Charge transfer with six strictly correlated electrons on 11 sites of a honeycomb lattice

A finite lattice model has six electrons, at most one per site. Along two unit vectors at 60°, the sites are A (2,0), B (4,0), C (5,0), D (2,1), E (3,1), F (0,2), G (1,2), H (3,2), J (4,2), K (1,3), L (4,3):

    A   B C
     D E
  F G   H J
     K     L

The Coulomb pair energy 36/r is rounded to w = 36, 21, 18, 14, 12, 10, 10, 9, 8, 8 at squared distances r² = 1, 3, 4, 7, 9, 12, 13, 16, 19, 21. For 0 ≤ x ≤ 0.6 the mean occupations are ρ = A 0.4, B 0.7, C 1 − x, D 0.5, E 0.4 + x, F 0.9, G 0.6, H 0.4, J 0.4, K 0.4, L 0.3. A plan is a mixture of configurations (lists of occupied sites) with these means, and V(x) is the least mean repulsion of any plan.

The pair energies are
   B  C  D  E  F  G  H  J  K  L
A 18 12 36 21 18 21 14 10 14  8
B    36 21 36 10 14 21 18 12 12
C       14 21  8 10 18 21 10 14
D          36 21 36 21 14 21 10
E             14 21 36 21 18 14
F                36 12  9 21  8
G                   18 12 36 10
H                      36 21 21
J                         14 36
K                            12

Lower bounds. For a potential u on the sites, let c be the least of repulsion minus summed u over the 462 configurations. Averaging over a plan gives V(x) ≥ c + Σ u_i ρ_i(x), a line of slope u_E − u_C. Each u below is optimal at the stated x, and a configuration that attains c is in brackets.
1. At x = 0, u = (20, 49, 25, 50, 55, 20, 56, 37, 20, 27, 0) has c = 266 − 207 = 59 (ABCFGH) and Σuρ = 199.5 + 30x, so V ≥ 258.5 + 30x.
2. At x = 0.6, u = (23, 54, 28, 62, 77, 21, 55, 47, 20, 23, 0) has c = 279 − 250 = 29 (ABEFGJ) and Σuρ = 224.7 + 49x, so V ≥ 253.7 + 49x.
3. Lines 1 and 2 cross at x ≈ 0.25, where u = (20, 49, 25, 56, 68, 20, 49, 44, 20, 20, 0) has c = 279 − 226 = 53 (ABEFGJ) and Σuρ = 203.5 + 43x, so V ≥ 256.5 + 43x.
4. Lines 1 and 3 cross at x ≈ 0.15, where u = (19, 47, 23, 50, 59, 16, 45, 37, 19, 20, 0) has c = 279 − 205 = 74 (ABEFGJ) and Σuρ = 183.9 + 36x, so V ≥ 257.9 + 36x.
5. Lines 2 and 3 cross at x ≈ 0.47, where u = (21, 50, 26, 57, 70, 21, 50, 45, 20, 21, 0) has c = 279 − 232 = 47 (ABEFGJ) and Σuρ = 209.2 + 44x, so V ≥ 256.2 + 44x.

Upper bounds. At both ends, and wherever the highest line changes, a plan attains it:
x = 0: 0.3 ACEFGJ + 0.2 BCDFHK + 0.1 ABCFGH + 0.1 BCDFJK + 0.1 BCDFKL + 0.1 BCDGHL + 0.1 BCEFGL costs 0.3·255 + 0.2·267 + 0.1·266 + 0.1·250 + 0.1·230 + 0.1·276 + 0.1·264 = 258.5.
Lines 1 and 4, x = 0.6/6 = 0.1: 0.3 ACEFGJ + 0.3 BCDFHK + 0.1 ABEFGJ + 0.1 BCDFKL + 0.1 BCDGHL + 0.1 BCEFGL costs 0.3·255 + 0.3·267 + 0.1·279 + 0.1·230 + 0.1·276 + 0.1·264 = 261.5.
Lines 4 and 3, x = 1.4/7 = 0.2: 0.3 BCDFHK + 0.2 ABEFGJ + 0.2 ACEFGJ + 0.1 BCDGHL + 0.1 BCEFGL + 0.1 CDEFKL costs 0.3·267 + 0.2·279 + 0.2·255 + 0.1·276 + 0.1·264 + 0.1·242 = 265.1.
Lines 3 and 5, x = 0.3: 0.2 ABEFGJ + 0.2 BCDFHK + 0.1 ACEFGJ + 0.1 ACEGHL + 0.1 BCDFGH + 0.1 BCEFGL + 0.1 BDEFJK + 0.1 CDEFKL costs 0.2·279 + 0.2·267 + 0.1·255 + 0.1·259 + 0.1·296 + 0.1·264 + 0.1·286 + 0.1·242 = 269.4.
Lines 5 and 2, x = 2.5/5 = 0.5: 0.3 BDEFJK + 0.2 ACEFGH + 0.1 ABEFGJ + 0.1 ACEGHL + 0.1 BCDFGH + 0.1 BCEFGL + 0.1 BDEFKL costs 0.3·286 + 0.2·280 + 0.1·279 + 0.1·259 + 0.1·296 + 0.1·264 + 0.1·266 = 278.2.
x = 0.6: 0.3 ACEFGH + 0.3 BDEFJK + 0.1 ABEFGJ + 0.1 BCDEGL + 0.1 BDEFKL + 0.1 BEFGHL costs 0.3·280 + 0.3·286 + 0.1·279 + 0.1·305 + 0.1·266 + 0.1·283 = 283.1.
Mixing neighbouring plans attains it in between, so V is exact throughout. Its greatest sag below its end-to-end chord is 1.6, and relative to that the largest gap was 80% with 2 lines, 20% with 3 and 10% with 4.

At a kink two potentials are optimal, so their difference stops a combination of counts n from fluctuating:
x | slope | in every optimal plan
0.1 | 30 → 36 | 4n(E) − n(AJ) − 2n(BC) − 4n(F) − 7n(K) − 11n(G) = −15, and also n(DE) = 1
0.2 | 36 → 43 | 9n(E) + 7n(H) + 6n(D) + 4n(FG) + 2n(BC) + n(AJ) = 21, and also n(EH) = 1
0.3 | 43 → 44 | n(E) − n(JL) = 0
0.5 | 44 → 49 | 5n(E) + 3n(DG) + 2n(B) − 2n(FJL) = 6, and also n(DEG) = 2
For any bias b between 36 and 43, V(x) − bx is least at x = 0.2.